One electron in He₂H₂⁵⁺, with neighbouring nuclei 0.5 bohr apart

Nuclei of charges 2, 1, 1 and 2 are fixed in that order on a line, 0.5 bohr apart. In atomic units and in the continuum, an electron has h = −∇²/2 − Σ Zₖ/rₖ. Bound its lowest level E.

Final and intermediate bounds are rounded outwards (lower ones down, upper ones up), with their coefficients and those of P rounded in the safe direction. Gaps come from the printed bounds.

1. The united atom. With kinetic shares 1/3, 1/6, 1/6, 1/3, h is an average of atoms of charge 6, so E ≥ −6²/2 = −18.

2. One function on each nucleus. With K = (κ² − ∇²)/2, each 1/rₖ is K/κ on e^(−κrₖ) and at most K/(2κ) on its K-orthogonal complement (Coulomb Sturmians). In K's inner product their normalized overlap is S = (1 + κd)e^(−κd) at distance d. So h's nth level is at least −κ²/2 if Σ Zₖ + λₙ ≤ 2κ, where λₙ is the nth largest eigenvalue of SₖₗZₗ.
At κ = 4.22, S is at most 0.3771 (d = 0.5), 0.0768 (d = 1) and 0.0131 (d = 1.5), and λ₁ is at most the largest row sum with the weights 1, 0.87, 0.87, 1:
nuclei 1 and 4: 2 + 0.87·0.3771 + 0.87·0.0768 + 2·0.0131 ≤ 2.422
nuclei 2 and 3: 1 + (2.87·0.3771 + 2·0.0768)/0.87 ≤ 2.421
As 6 + 2.422 ≤ 2·4.22, E ≥ −4.22²/2 ≥ −8.905.

3. Sharing between pairs of nuclei. Take a charge 1 from each end of 1–3, 2–4 and a charge 1 from each end of 1–4, and share the kinetic energy in proportion to charge. That makes h an average of diatomics h′ with charges 3 and 3. Let R be a diatomic's length, and r₁ and r₂ the distances to its ends. Put ξ = (r₁ + r₂)/R, η = (r₂ − r₁)/R, x = η² and ψ = (ξ + c)^σ·e^(−pξ)P(x), with σ = 6R/(2p) − 1. Then h′ψ/ψ + 2p²/R² = (GP/P − f)/(2r₁r₂), where y = 1/(ξ + c),
f = σ[2pc + σ + 1 − 2(p(c² − 1) + cσ)y + (σ − 1)(c² − 1)y²] and GP = (1 − x)(p²P − 2P′ − 4xP″) + 4xP′.
By Barta's inequality, P > 0 and GP ≥ P·max f prove that h′ is at least −2p²/R². P comes from the power series, and a polynomial is nonnegative on [0, 1] if its coefficients' running sums are.
R = 1, p = 2.04: σ = 6/4.08 − 1 ≈ 0.47059, and c = 0.9 gives f ≤ 2.421 − 0.033y + 0.048y² ≤ 2.421 for 0 < y ≤ 1/1.9. P = 1 + 0.87x + 0.21x² has GP − 2.421P = 0.0006 + 0.052722x + 0.944934x² − 0.873936x³, with running sums 0.0006, 0.053322, 0.998256, 0.12432. So h′ ≥ −2·2.04²/1² ≥ −8.324.
R = 1.5, p = 2.78: σ = 9/5.56 − 1 ≈ 0.61871, and c = 0.9 gives f ≤ 4.098 − 0.035y + 0.045y² ≤ 4.098 for 0 < y ≤ 1/1.9. P = 1 + 1.81x + 0.8x² + 0.16x³ has GP − 4.098P = 0.0104 + 0.102624x + 0.115916x² + 1.118144x³ − 1.236544x⁴, with running sums 0.0104, 0.113024, 0.22894, 1.347084, 0.11054. So h′ ≥ −2·2.78²/1.5² ≥ −6.870.
Hence E ≥ −(2/3)·8.324 − (1/3)·6.870 ≥ −7.840.

4. A trial state. Put (3 + 3s + s²)e^(−s) at the centre of charge, with s = 4.1r. Its kinetic energy is (3/22)·4.1², and its potential is 4.1·v(s), with v = 1/s − (1/s + 148/99 + 98s/99 + 4s²/11 + 2s³/27 + 2s⁴/297)e^(−2s).
Charge 2 at distance 0.25: s = 1.025 and v ≥ 0.46653.
Charge 4 at distance 0.75: s = 3.075 and v ≥ 0.30161.
So E ≤ (3/22)·4.1² − 4.1·(2·0.46653 + 4·0.30161) ≤ −6.479.

Result: −7.840 ≤ E ≤ −6.479. Relative to the trial state's total binding, 6.479, the gaps are 178% (united atom), 37.4% (Sturmians) and 21.0% (pairs of nuclei). A Gaussian basis gives −6.977 (uncertified), 0.863 above the lower bound and 0.498 below the upper. The nuclei repel by 5/0.5 + 4 + 4/1.5 ≥ 16.666, so the total is at least 8.826, above the −2 of separated nuclei.

Second case. Nuclei of charges 2, 1, 1 and 2 are fixed in that order on a line, 1.65 bohr apart.

1. The united atom. As in the last case.

2. One function on each nucleus.
At κ = 4.01, S is at most 0.0102 (d = 1.65), 0.0001 (d = 3.3) and 0.0001 (d = 4.95), and λ₁ is at most the largest row sum with the weights 1, 0.021, 0.021, 1:
nuclei 1 and 4: 2 + 0.021·0.0102 + 0.021·0.0001 + 2·0.0001 ≤ 2.001
nuclei 2 and 3: 1 + (2.021·0.0102 + 2·0.0001)/0.021 ≤ 1.992
As 6 + 2.001 ≤ 2·4.01, E ≥ −4.01²/2 ≥ −8.041.

3. A ball around each nucleus. For any vector field F, −∇² ≥ div F − F². Take F outward, of size Z(1 − x²) with x = r/a, in disjoint balls of radius a, and zero outside. In a ball that leaves the potential −W, with W ≤ Z²(1 − x²)²/2 + 2Zx/a + Σ Zₖ/(dₖ − ax), summed over the other nuclei at distances dₖ. That sum is convex, so it lies below its chord. The resulting quartic is convex for x ≥ 0.6, and below that x² − x⁴/2 ≥ 0.82x². Outside the balls the attraction is harmonic, so it peaks on a surface, where it's below W. Hence E ≥ −max W.
Nuclei 1 and 4, a = 0.9075: the chord runs from 1/1.65 + 1/3.3 + 2/4.95 ≤ 1.314 to 1/0.7425 + 1/2.3925 + 2/4.0425 ≤ 2.260, so
W ≤ 3.314 + 5.354x − 4x² + 2x⁴ ≤ max(3.314 + 0.6·5.354 − 0.36·3.28, 6.668) = 6.668.
Nuclei 2 and 3, a = 0.7425: the chord runs from 3/1.65 + 2/3.3 ≤ 2.425 to 3/0.9075 + 2/2.5575 ≤ 4.088, so
W ≤ 2.925 + 4.357x − x² + x⁴/2 ≤ max(2.925 + 0.6·4.357 − 0.36·0.82, 6.782) = 6.782.
So E ≥ −6.782.

4. A trial state. Put e^(−s) at nucleus 1, with s = 2r. Its kinetic energy is (1/2)·2², and its potential is 2·v(s), with v = 1/s − (1/s + 1)e^(−2s).
Charge 2 at the centre: v = 1.
Charge 1 at distance 1.65: s = 3.3 and v ≥ 0.30125.
Charge 1 at distance 3.3: s = 6.6 and v ≥ 0.15151.
Charge 2 at distance 4.95: s = 9.9 and v ≥ 0.10101.
So E ≤ (1/2)·2² − 2·(2 + 0.30125 + 0.15151 + 2·0.10101) ≤ −3.309.

Result: −6.782 ≤ E ≤ −3.309. Relative to the trial state's total binding, 3.309, the gaps are 444% (united atom), 143% (Sturmians) and 105% (balls). The nuclei repel by 5/1.65 + 4/3.3 + 4/4.95 ≥ 5.050, so the total is at least −1.732, above the −2 of separated nuclei.

Third case. Nuclei of charges 2, 1, 1 and 2 are fixed in that order on a line, 3 bohr apart.

1. The united atom. As in the last case.

2. A ball around each nucleus.
Nuclei 1 and 4, a = 1.65: the chord runs from 1/3 + 1/6 + 2/9 ≤ 0.7223 to 1/1.35 + 1/4.35 + 2/7.35 ≤ 1.243, so
W ≤ 2.7223 + 2.945x − 4x² + 2x⁴ ≤ max(2.7223 + 2.945²/(4·3.28), 3.6673) ≤ 3.668.
Nuclei 2 and 3, a = 1.35: the chord runs from 3/3 + 2/6 ≤ 1.334 to 3/1.65 + 2/4.65 ≤ 2.249, so
W ≤ 1.834 + 2.397x − x² + x⁴/2 ≤ max(1.834 + 0.6·2.397 − 0.36·0.82, 3.731) = 3.731.
So E ≥ −3.731.

3. A trial state. Put e^(−s) at nucleus 1, with s = 2r. Its kinetic energy is (1/2)·2², and its potential is 2·v(s), with v = 1/s − (1/s + 1)e^(−2s).
Charge 2 at the centre: v = 1.
Charge 1 at distance 3: s = 6 and v ≥ 0.16665.
Charge 1 at distance 6: s = 12 and v ≥ 0.083333.
Charge 2 at distance 9: s = 18 and v ≥ 0.055555.
So E ≤ (1/2)·2² − 2·(2 + 0.16665 + 0.083333 + 2·0.055555) ≤ −2.722.

Result: −3.731 ≤ E ≤ −2.722. Relative to the trial state's total binding, 2.722, the gaps are 561% (united atom) and 37.1% (balls). The nuclei repel by 5/3 + 4/6 + 4/9 ≥ 2.777, so the total is at least −0.954, above the −2 of separated nuclei.